Weighted clusters for a compass–Heisenberg-type model on a six-coordinated hexagonal net, K = (−1, −1), J = 0.1

Spins 1/2 with Pauli matrices σ = (X, Y, Z) sit on an infinite six-coordinated hexagonal net. Its 3D cell has three sites (A1 to A3), and A2(1,3,0) is A2 shifted by (1,3,0) cells. Each cell's nine bonds form two symmetry classes:
class 1, K₁ = −1: x-bonds A1–A2, A1–A2(1,3,0), A1–A3(0,0,1), A1–A3(−2,1,1), A2–A3, A2–A3(−3,−2,0) (making separate nets)
class 2, K₂ = −1: y-bonds A1–A1(1,1,0), A2–A2(1,0,0), A3–A3(0,1,0) (making chains)
H = Σ K σᵞᵢσᵞⱼ + J Σ σᵢ·σⱼ counts each bond once, with J = 0.1. Here γ is the bond's own axis. Bound the ground-state energy per site, e.

Bounds are rounded outwards (lower ones down, upper ones up), and a tiny safety margin can shift even round values. Unless stated otherwise, gaps and percentages come from the printed numbers.

Let k₁, k₂ be the means of ⟨σᵞσᵞ⟩ over each class and c₁, c₂ those of ⟨σ·σ⟩ over each class. Then e = −2k₁ − k₂ + 0.2 c₁ + 0.1 c₂. One bond is diagonal in Bell states, with levels 0.7, 1.1, −0.9, −0.9. Term by term, e ≥ −3 × 0.9 = −2.7000.

Any state bounds e from above. These repeat a unit along the given cell vectors, perhaps with commuting or disjoint gates on top, so that interval arithmetic can evaluate them on the infinite lattice.
optimized unit | repeated by | e ≤
21 unentangled spins | (3,2,0) (1,3,0) (0,0,1) | −1.8142
21 spins with 63 commuting gates exp(−iθSᶻSᶻ), one a bond, in local axes | (3,2,0) (1,3,0) (0,0,1) | −1.8687
one 14-site and one 7-site cluster | (3,2,0) (1,3,0) (0,0,1) | −1.8368
one 14-site and one 7-site cluster joined by five 4-site gates | (3,2,0) (1,3,0) (0,0,1) | −1.8531

For Anderson's cluster bound, spread one cell's total couplings, −6 for k₁, −3 for k₂, 0.6 for c₁ and 0.3 for c₂, over the matching terms in a cluster, to make an operator W. Averaged over its symmetry copies, ⟨W⟩ = 3e in the ground state, so e ≥ λ/3 for its lowest eigenvalue λ. The weights can be tuned, and other terms added with weights that cancel over equivalent places, since neither changes that average. These are six of 50 clusters tried with tuned weights, each the best trade-off of bound and simplicity in its size range, except V, picked as a weaker contrast:
I, A1 with four of its six neighbours: A1, A1(1,1,0), A1(−1,−1,0), A2, A2(1,3,0)
II, A1 with four of its six neighbours and two further sites: A1, A1(1,1,0), A1(−1,−1,0), A3(0,0,1), A3(−2,1,1), A3(0,1,1), A3(−2,0,1)
III, a class-1 bond with seven of its ten neighbours: A1, A2, A1(−1,−1,0), A2(−1,0,0), A2(1,0,0), A1(1,1,0), A3, A3(0,0,1), A1(−1,−3,0)
IV, a class-2 bond with six of its ten neighbours and three further sites: A1, A1(1,1,0), A2(1,1,0), A2(1,3,0), A1(−1,−1,0), A1(2,2,0), A3(0,0,1), A3(−1,2,1), A2(0,2,0), A2(2,2,0), A2(1,2,0)
V, A1 with its six neighbours and four further sites: A1, A1(1,1,0), A1(−1,−1,0), A2, A2(1,3,0), A3(0,0,1), A3(−2,1,1), A2(1,1,0), A2(0,2,0), A3(0,1,1), A3(−2,0,1)
VI, a class-2 bond with six of its ten neighbours and five further sites: A1, A1(1,1,0), A2(1,1,0), A2(1,3,0), A1(−1,−1,0), A1(2,2,0), A3(0,0,1), A3(−1,2,1), A2(0,2,0), A2(2,2,0), A2(1,2,0), A3(0,1,1), A3(−1,1,1)

The table has certified lower bounds on e, with the number of free weights in brackets. The gap is from a row's best bound to the best trial state's energy, relative to that energy's magnitude, 1.8687.
cluster | sites | bonds by class | equal weights | tuned weights | added pair terms | added four-site terms | gap | seconds
I | 5 | 2+2 | −2.0385 | none free | none free | none free | 9.1% | <0.1
II | 7 | 2+4 | −1.9898 | −1.9834 (2) | −1.9796 (4) | none free | 5.9% | 0.2
III | 9 | 4+4 | −2.0153 | −1.9782 (12) | −1.9712 (48) | not run | 5.5% | 4
IV | 11 | 6+5 | −2.0061 | −1.9609 (8) | −1.9484 (31) | not run | 4.3% | 2
V | 11 | 6+4 | −2.0515 | −1.9704 (6) | −1.9562 (18) | not run | 4.7% | 5
VI | 13 | 6+7 | −1.9907 | −1.9382 (10) | −1.9039 (59)* | not run | 1.9% | 73
A * marks a search that stopped early. On VI, tuned weights close 43% of the gap from −1.9907 and added pair terms 28%.

Number the sites of VI from 1 to 13. Each row's terms share its weight evenly.
for | terms | equal weight | mean in a ground state of that W | tuned weight
k₁ | 1–4, 2–3 | −2 | 0.982 | −0.48
k₁ | 1–7, 2–8 | −2 | 0.915 | −4.82
k₁ | 5–9, 6–10 | −2 | 0.899 | −0.7
k₂ | 1–2 | −3/7 | 0.106 | −0.93
k₂ | 1–5, 2–6 | −6/7 | 0.149 | −1.08
k₂ | 7–12, 8–13 | −6/7 | 0.369 | −0.67
k₂ | 9–11, 10–11 | −6/7 | 0.416 | −0.32
c₁ | 1–4, 2–3 | 0.2 | 0.978 | 0.05
c₁ | 1–7, 2–8 | 0.2 | 0.902 | 0.55
c₁ | 5–9, 6–10 | 0.2 | 0.842 | 0
c₂ | 1–2 | 3/70 | −0.770 | 0.06
c₂ | 1–5, 2–6 | 3/35 | −0.595 | 0.12
c₂ | 7–12, 8–13 | 3/35 | −0.259 | 0
c₂ | 9–11, 10–11 | 3/35 | 0.341 | 0.12
Equal weights let k₂ be 0.106 on 1–2 but 0.416 on the equivalent 9–11. Tuning gives these two terms the weights −0.93 and −0.16, and both means become 0.199 in a mixture of the tuned W's lowest states. With these rounded weights, interval Cholesky factorization proves W ≥ −5.8162, so e ≥ −1.9388. The table's −1.9382 comes from a separate certificate, with the weights tuned to seven decimals.

That optimum still tells apart operators that the lattice makes equivalent. Added terms equalize the sets (a), (b) and (c) in turn, each the best of up to four tried, using four of the 49 further free weights.
set | added terms | mean just before its turn | weight
(a) | X₃X₁₃, X₄X₁₂ | −0.612 | −0.084
(a) | X₇X₁₁, X₈X₁₁ | 0.167 | 0.084
(b) | Y₃Y₁₀, Y₄Y₉ | 0.055 | −0.003
(b) | Y₁₂Y₁₃ | 0.905 | 0.003
(c) | X₃X₇, X₄X₈ | −0.344 | −0.069
(c) | X₉X₁₃, X₁₀X₁₂ | −0.137 | 0.019
(c) | X₁₁X₁₂, X₁₁X₁₃ | 0.593 | 0.05
The 14 earlier weights are now −0.699, −4.84, −0.461, −1.035, −0.927, −0.901, −0.137, 0.088, 0.512, 0, 0.113, 0.014, 0.139, 0.034. With this rounding, W ≥ −5.7462, so e ≥ −1.9154, a gain of 0.0234. With unrounded weights, the three steps bring 93.4%, 3.3% and 3.3% of the gain. The table's −1.9039 comes from a separate certificate, with all 59 free weights tuned to seven decimals.

The best lower bound is the table's entry for VI with added pair terms, whose certificate isn't printed. So −1.9039 ≤ e ≤ −1.8687, which is 0.0545 to 0.0897 below the unentangled state's −1.8142. Diagonalizing 9 sites with periods (1,2,0) (1,−1,0) (0,0,1) gives an uncertified −1.7819, which the upper bound rules out for the infinite lattice.
uncertified mean | optimum of cluster VI | best trial state | difference × coefficient in e
k₁ | 0.9429 | 0.9704 | −0.0550
k₂ | 0.2073 | 0.1206 | 0.0867
c₁ | 0.9280 | 0.9704 | 0.0085
c₂ | 0.0383 | −0.0152 | −0.0054
The last column adds up to 0.0348, which differs from cluster VI's gap of 0.0352 as its optimum's means are only approximate.

Retuning cluster IV, without added terms, at other values of J gives these bounds, beside its uncertified means:
J | e ≥ | k₁ | k₂ | c₁ | c₂
−0.5 | −3.5836 | 0.97 | 0.18 | 0.98 | 0.99
−0.3 | −2.9956 | 0.96 | 0.20 | 0.97 | 0.98
−0.1 | −2.4141 | 0.95 | 0.24 | 0.95 | 0.98
0.3 | −1.6481 | 0.92 | 0.24 | 0.87 | −0.27
0.5 | −1.5001 | 0.00 | 1.00 | −1.00 | 1.00
0.9 | −2.9675 | −0.40 | −0.13 | −1.73 | −0.88
Used as a trial state at another J, the original ground state has energy e + (2c₁ + c₂)(J − 0.1), which can't be below that row's bound. Since e ≤ −1.8687, J = 0.3 gives 2c₁ + c₂ ≥ (−1.6481 + 1.8687)/0.2 ≥ 1.103 and J = −0.1 gives 2c₁ + c₂ ≤ (−2.4141 + 1.8687)/(−0.2) ≤ 2.727.